Thermal correlation of the spin-½ XYZ model on the chain at T = 8

The infinite chain has a site at each integer. Bonds join sites that differ by 1. Each site has Pauli matrices X, Y, Z, and H is the sum of −XᵢXⱼ − 2 YᵢYⱼ − 4 ZᵢZⱼ over bonds. Bound ⟨Z₁Z₂⟩, where spin 1 is on the site at 0 and spin 2 is on the site at 1, in any equilibrium state at temperature T = 8 that has all of H's symmetries.

Bounds are rounded outwards (lower ones down, upper ones up), unless marked "about". Gaps come from the printed numbers.

In equilibrium no local operator a can lower the free energy, which gives the energy–entropy balance ⟨a†[H,a]⟩/T ≥ ⟨a†a⟩ ln(⟨a†a⟩/⟨aa†⟩). The right side is convex, and so at least its tangent (1 + t)⟨a†a⟩ − c⟨aa†⟩ whenever c ≥ eᵗ.

Let spins 3 and 4 be those at positions −1 and 2. Then [H, X₁] = 4iZ₁Y₂ + 4iZ₁Y₃ − 8iY₁Z₂ − 8iY₁Z₃ and [H, Z₁] = 2iY₁X₂ + 2iY₁X₃ − 4iX₁Y₂ − 4iX₁Y₃, and so on. Symmetry, with complex conjugation, reduces the averages needed below to m₁ = ⟨Z₁Z₂⟩, m₂ = ⟨X₁X₂⟩, m₃ = ⟨Y₁Y₂⟩, m₄ = ⟨Z₂Z₃⟩, m₅ = ⟨X₂X₃⟩ and m₆ = ⟨Y₂Y₃⟩. Each inequality is scaled to whole numbers.

For a lower bound:
a = X₁X₂ − Y₁Y₂ has ⟨a†a⟩ = 2 + 2m₁, ⟨aa†⟩ = 2 + 2m₁ and ⟨a†[H,a]⟩ = 32m₁ + 4m₂ + 8m₃ + 32m₄, and with t = 0, c = 1 gives 8m₁ + m₂ + 2m₃ + 8m₄ ≥ 0.
a = −iY₂ − X₁Z₂ − iY₁ has ⟨a†a⟩ = 3 − 2m₁ + 2m₂ + 2m₃, ⟨aa†⟩ = 3 + 2m₁ − 2m₂ + 2m₃ and ⟨a†[H,a]⟩ = −12 + 44m₁ − 4m₂ − 4m₃ − 16m₄ + 4m₅, and with t = 0, c = 1 gives −3 + 19m₁ − 9m₂ − m₃ − 4m₄ + m₅ ≥ 0.
a = X₂ + X₁ + iY₁Z₂ + iZ₁Y₂ has ⟨a†a⟩ = 4 − 4m₁ + 4m₂ + 4m₃, ⟨aa†⟩ = 4 + 4m₁ + 4m₂ − 4m₃ and ⟨a†[H,a]⟩ = −16 + 48m₁ − 8m₂ − 32m₄ + 8m₅ + 16m₆, and with t = 1/4, c = 9/7 gives −13 + 113m₁ − 6m₂ − 71m₃ − 28m₄ + 7m₅ + 14m₆ ≥ 0.
a = X₂ − X₁ − iY₁Z₂ + iZ₁Y₂ has ⟨a†a⟩ = 4 − 4m₁ − 4m₂ − 4m₃, ⟨aa†⟩ = 4 + 4m₁ − 4m₂ + 4m₃ and ⟨a†[H,a]⟩ = −48 + 80m₁ + 56m₂ + 64m₃ − 32m₄ − 8m₅ − 16m₆, and with t = −1, c = 3/8 gives −9 + 23m₁ + 11m₂ + 19m₃ − 8m₄ − 2m₅ − 4m₆ ≥ 0.
Added with weights 17, 8, 2, 6, these make −104 + 652m₁ − m₂ − 2m₃ + 10m₅ + 4m₆ ≥ 0. As no m exceeds 1 in size, m₁ ≥ 87/652, about 0.133.

For an upper bound:
a = −iY₂ + X₁Z₂ − iY₁ + Z₁X₂ has ⟨a†a⟩ = 4 + 4m₁ − 4m₂ + 4m₃, ⟨aa†⟩ = 4 − 4m₁ + 4m₂ + 4m₃ and ⟨a†[H,a]⟩ = 24 + 56m₁ − 16m₂ + 40m₃ + 32m₄ − 8m₅ + 16m₆, and with t = 2, c = 15/2 gives 21 − 35m₁ + 40m₂ + 23m₃ + 4m₄ − m₅ + 2m₆ ≥ 0.
a = −iY₂ − X₁Z₂ + iY₁ + Z₁X₂ has ⟨a†a⟩ = 4 + 4m₁ + 4m₂ − 4m₃, ⟨aa†⟩ = 4 − 4m₁ − 4m₂ − 4m₃ and ⟨a†[H,a]⟩ = 40 + 72m₁ + 48m₂ − 24m₃ + 32m₄ + 8m₅ − 16m₆, and with t = 2, c = 15/2 gives 23 − 33m₁ − 36m₂ − 21m₃ + 4m₄ + m₅ − 2m₆ ≥ 0.
Added with weights 8, 9, these make 375 − 577m₁ − 4m₂ − 5m₃ + 68m₄ + m₅ − 2m₆ ≥ 0. As no m exceeds 1 in size, m₁ ≤ 455/577, about 0.789.

Imposing this for every a on k connected sites, at 12 equally spaced t up to ±2.2, with stationarity and positive density matrices on k + 1 sites, is a semidefinite program. Gaps are relative to a 14-site cluster's uncertified 0.43.
k | shapes of k sites | unknown averages | m₁ ≥ | m₁ ≤ | gap | time
1 | 1 | 3 | −0.212 | 1.000 | 282% | 0.1 s
2 | 1 | 6 | 0.156 | 0.727 | 133% | 0.1 s
3 | 1 | 24 | 0.279 | 0.586 | 71% | 0.5 s
4 | 1 | 63 | 0.350 | 0.505 | 36% | 13 s

At k = 4, the range is [−0.940, 0.987] without the balance inequalities, [0.349, 0.985] with only the negative t, [0.234, 0.506] with only the positive t, and [0.341, 0.511] with four t up to ±1.8. Leaving out stationarity gives [0.342, 0.506]. At other temperatures, with the t spaced to suit, it is [0.118, 0.126] at T = 32, [0.218, 0.251] at T = 16, [0.448, 0.889] at T = 4 and [0.490, 0.982] at T = 2.